Effective mass along ∇z from the ground state's density, in a tetragonal lattice with space group P4₂/mmc

In the infinite continuum, H = −∇² + (∇²√ρ)/√ρ has ground state √ρ, where

ρ = 1 − 0.2 C₁ + 0.4 C₂
C₁ = cos x + cos y
C₂ = cos x cos z − cos y cos z

The coordinates are the phases of the reciprocal basis vectors, in which ∇² = ∂x² + ∂y² + 0.25∂z². For small k along ∇z the lowest band is φ|k|². Bound φ = m/m*, which is also a mean-field condensate's superfluid fraction at this density.

Bounds are rounded outwards (lower ones down, upper ones up). Percentages come from the printed numbers.

For periodic u, the state √ρ exp(iκ(z + u)) has energy κ²J, where J = ⟨ρ|∇(z + u)|²⟩ is a mean over the cell. The best u is exact to order κ², so φ = min J/0.25. Subdividing the cell proves 0.19 ≤ ρ ≤ 1.81, so φ ≥ 0.19. By Cauchy–Schwarz, any conserved current also gives a lower bound. A uniform one gives φ ≥ 1/⟨1/ρ⟩ ≥ 0.85, and straight streamlines (Leggett) the mean of each line's harmonic mean, φ ≥ 0.90. At fixed z, ρ averages to 1, so no u(z) improves on φ ≤ 1.

Any u has a residual r = ∇·ρ∇(z + u), and correcting it would lower J by exactly ⟨r (−∇·ρ∇)⁻¹ r⟩. Replacing ρ there by its extremes puts the minimum between J − R/0.19 and J − R/1.81, where R = ⟨r (−∇²)⁻¹ r⟩. These five waves are needed, with −∇²f = tf:

wave | t | mean square
f₁ = cos x sin z − cos y sin z | 1.25 | 1/2
f₂ = sin 2z | 1 | 1/2
f₃ = cos x cos y sin 2z | 3 | 1/8
f₄ = cos 2x sin z − cos 2y sin z | 4.25 | 1/2
f₅ = cos 2x sin 2z + cos 2y sin 2z | 5 | 1/2

∇z·∇C₁ = 0 and ∇z·∇C₂ = −0.25 f₁. So u = 0 has r = −0.1 f₁ and R = 0.1²×(1/2)/1.25 ≈ 0.004000, giving 0.915 ≤ φ ≤ 0.992. Next vary u in f₁.

−∇·(C₁∇f₁) = (9/8) f₄
−∇·(C₂∇f₁) = (1/4) f₂ − (3/2) f₃ + (5/8) f₅

With coefficient c₁, J = 0.25 + 0.1 c₁ + 0.625 c₁². Near its minimum, u = −0.08 f₁ has J ≈ 0.24600 and
r = 0.008 f₂ − 0.048 f₃ − 0.018 f₄ + 0.02 f₅.
Then R ≈ 0.0002061 (47% from f₃, 19% from f₅, 18% from f₄ and the rest from f₂), so 0.9796 ≤ φ ≤ 0.9836. The best u has the symmetry of ∇z·∇ρ, and all such waves up to a cutoff give:

symmetrized waves in u | J/0.25 ≤ | φ ≥ | φ ≤ | width/(1 − φ) | time
2 with t ≤ 1.25 | 0.9839 | 0.9801 | 0.9835 | 20% | 1 ms
5 with t ≤ 3.25 | 0.9835 | 0.9815 | 0.9833 | 11% | 0.9 ms
12 with t ≤ 6 | 0.98307 | 0.98283 | 0.98305 | 1.3% | 0.9 ms
28 with t ≤ 11.25 | 0.983014 | 0.982990 | 0.983011 | 0.12% | 5 ms
63 with t ≤ 21 | 0.9830074 | 0.9830058 | 0.9830073 | 0.0088% | 7 ms
142 with t ≤ 37.25 | 0.98300699 | 0.98300688 | 0.98300698 | 0.00059% | 8 ms

So 1.01728677 ≤ m*/m ≤ 1.01728688. Second order in ρ − 1 gives 1 − 0.004000/0.25, which is provably too high, by about 5.8% of 1 − φ. Along ∇x, φ lies in [0.9437, 0.9438], so that direction is heavier.

Changing the modulation gives:

ρ | second order | certified φ
1 − 0.1 C₁ + 0.2 C₂ | 0.9960 | [0.9959, 0.9960]
1 + 0.4 C₂ | 0.9840 | [0.9831, 0.9832]
1 − 0.2 C₁ | 1 | 1